Effective mass along ∇z from the ground state's density, in a tetragonal lattice with space group P4₂2₁2

In the infinite continuum, H = −∇² + (∇²√ρ)/√ρ has ground state √ρ, where

ρ = 1 − 0.25 C₁ − 0.1 C₂ + 0.7 C₃
C₁ = cos x cos z + cos y cos z
C₂ = cos x sin 2z − cos y sin 2z
C₃ = sin x sin y cos z

The coordinates are the phases of the reciprocal basis vectors, in which ∇² = ∂x² + ∂y² + 0.25∂z². For small k along ∇z the lowest band is φ|k|². Bound φ = m/m*, which is also a mean-field condensate's superfluid fraction at this density.

Bounds are rounded outwards (lower ones down, upper ones up). Percentages come from the printed numbers.

For periodic u, the state √ρ exp(iκ(z + u)) has energy κ²J, where J = ⟨ρ|∇(z + u)|²⟩ is a mean over the cell. The best u is exact to order κ², so φ = min J/0.25. Subdividing the cell proves 0.21 ≤ ρ ≤ 1.79, so φ ≥ 0.21. By Cauchy–Schwarz, any conserved current also gives a lower bound. A uniform one gives φ ≥ 1/⟨1/ρ⟩ ≥ 0.87, and straight streamlines (Leggett) the mean of each line's harmonic mean, φ ≥ 0.88. At fixed z, ρ averages to 1, so no u(z) improves on φ ≤ 1.

Any u has a residual r = ∇·ρ∇(z + u), and correcting it would lower J by exactly ⟨r (−∇·ρ∇)⁻¹ r⟩. Replacing ρ there by its extremes puts the minimum between J − R/0.21 and J − R/1.79, where R = ⟨r (−∇²)⁻¹ r⟩. These 15 waves are needed, with −∇²f = tf:

wave | t | mean square
f₁ = cos x sin z + cos y sin z | 1.25 | 1/2
f₂ = cos x cos 2z − cos y cos 2z | 2 | 1/2
f₃ = sin x sin y sin z | 2.25 | 1/8
f₄ = sin 2z | 1 | 1/2
f₅ = cos x cos y sin 2z | 3 | 1/8
f₆ = sin 4z | 4 | 1/2
f₇ = cos 2x cos z − cos 2y cos z | 4.25 | 1/2
f₈ = cos 2x sin 2z + cos 2y sin 2z | 5 | 1/2
f₉ = sin 2x sin y cos z − sin x sin 2y cos z | 5.25 | 1/4
f₁₀ = sin 2x sin y sin 2z + sin x sin 2y sin 2z | 6 | 1/4
f₁₁ = cos x cos y sin 4z | 6 | 1/8
f₁₂ = cos 2x cos 3z − cos 2y cos 3z | 6.25 | 1/2
f₁₃ = sin 2x sin y cos 3z − sin x sin 2y cos 3z | 7.25 | 1/4
f₁₄ = cos 2x sin 4z + cos 2y sin 4z | 8 | 1/2
f₁₅ = cos 2x cos 2y sin 2z | 9 | 1/8

∇z·∇C₁ = −0.25 f₁, ∇z·∇C₂ = 0.5 f₂ and ∇z·∇C₃ = −0.25 f₃. So u = 0 has r = 0.0625 f₁ − 0.05 f₂ − 0.175 f₃ and R = 0.0625²×(1/2)/1.25 + 0.05²×(1/2)/2 + 0.175²×(1/8)/2.25 ≈ 0.003889, giving 0.925 ≤ φ ≤ 0.992. Next vary u in f₁, f₂ and f₃.

−∇·(C₁∇f₁) = (1/4) f₄ + (3/2) f₅ + (5/8) f₈
−∇·(C₂∇f₁) = (7/16) f₇ − (11/16) f₁₂
−∇·(C₃∇f₁) = (5/8) f₁₀
−∇·(C₁∇f₂) = (5/8) f₇ + (7/8) f₁₂
−∇·(C₂∇f₂) = f₆ − 3 f₁₁ + f₁₄
−∇·(C₃∇f₂) = (5/8) f₉ + (7/8) f₁₃
−∇·(C₁∇f₃) = (7/8) f₁₀
−∇·(C₂∇f₃) = (11/16) f₉ − (15/16) f₁₃
−∇·(C₃∇f₃) = (1/16) f₄ − (5/16) f₈ + (9/16) f₁₅

With coefficients c₁, c₂ and c₃, J = 0.25 − 0.0625 c₁ + 0.05 c₂ + 0.04375 c₃ + 0.625 c₁² + c₂² + 0.28125 c₃². Near its minimum, u = 0.05 f₁ − 0.025 f₂ − 0.078 f₃ has J ≈ 0.24611 and
r = 0.0005 f₃ + 0.0065375 f₄ + 0.01875 f₅ − 0.0025 f₆ − 0.00171875 f₇ − 0.00925 f₈ + 0.005575 f₉ − 0.0389375 f₁₀ + 0.0075 f₁₁ − 0.00890625 f₁₂ + 0.022625 f₁₃ − 0.0025 f₁₄ + 0.0307125 f₁₅.
Then R ≈ 0.000149 (its largest parts being 42% from f₁₀, 14% from f₄ and 12% from f₁₃), so 0.9816 ≤ φ ≤ 0.9842. The best u has the symmetry of ∇z·∇ρ, and all such waves up to a cutoff give:

symmetrized waves in u | J/0.25 ≤ | φ ≥ | φ ≤ | width/(1 − φ) | time
5 with t ≤ 2.25 | 0.9844 | 0.9818 | 0.9841 | 14% | 12 ms
13 with t ≤ 5 | 0.9843 | 0.9821 | 0.9841 | 12% | 1 ms
30 with t ≤ 9 | 0.98379 | 0.98360 | 0.98377 | 1.0% | 9 ms
69 with t ≤ 16.25 | 0.983748 | 0.983714 | 0.983744 | 0.18% | 2 ms
152 with t ≤ 27 | 0.9837390 | 0.9837353 | 0.9837386 | 0.020% | 9 ms
338 with t ≤ 46.25 | 0.98373793 | 0.98373771 | 0.98373790 | 0.0012% | 30 ms

So 1.01653092 ≤ m*/m ≤ 1.01653113. Second order in ρ − 1 gives 1 − 0.003889/0.25, which is provably too high, by about 4.3% of 1 − φ. Along ∇x, φ lies in [0.9555, 0.9556], so that direction is heavier.

Changing the modulation gives:

ρ | second order | certified φ
1 − 0.125 C₁ − 0.05 C₂ + 0.35 C₃ | 0.9961 | [0.9960, 0.9961]
1 − 0.1 C₂ + 0.7 C₃ | 0.9907 | [0.9903, 0.9904]
1 − 0.25 C₁ + 0.7 C₃ | 0.9869 | [0.9863, 0.9864]
1 − 0.25 C₁ − 0.1 C₂ | 0.9913 | [0.9911, 0.9912]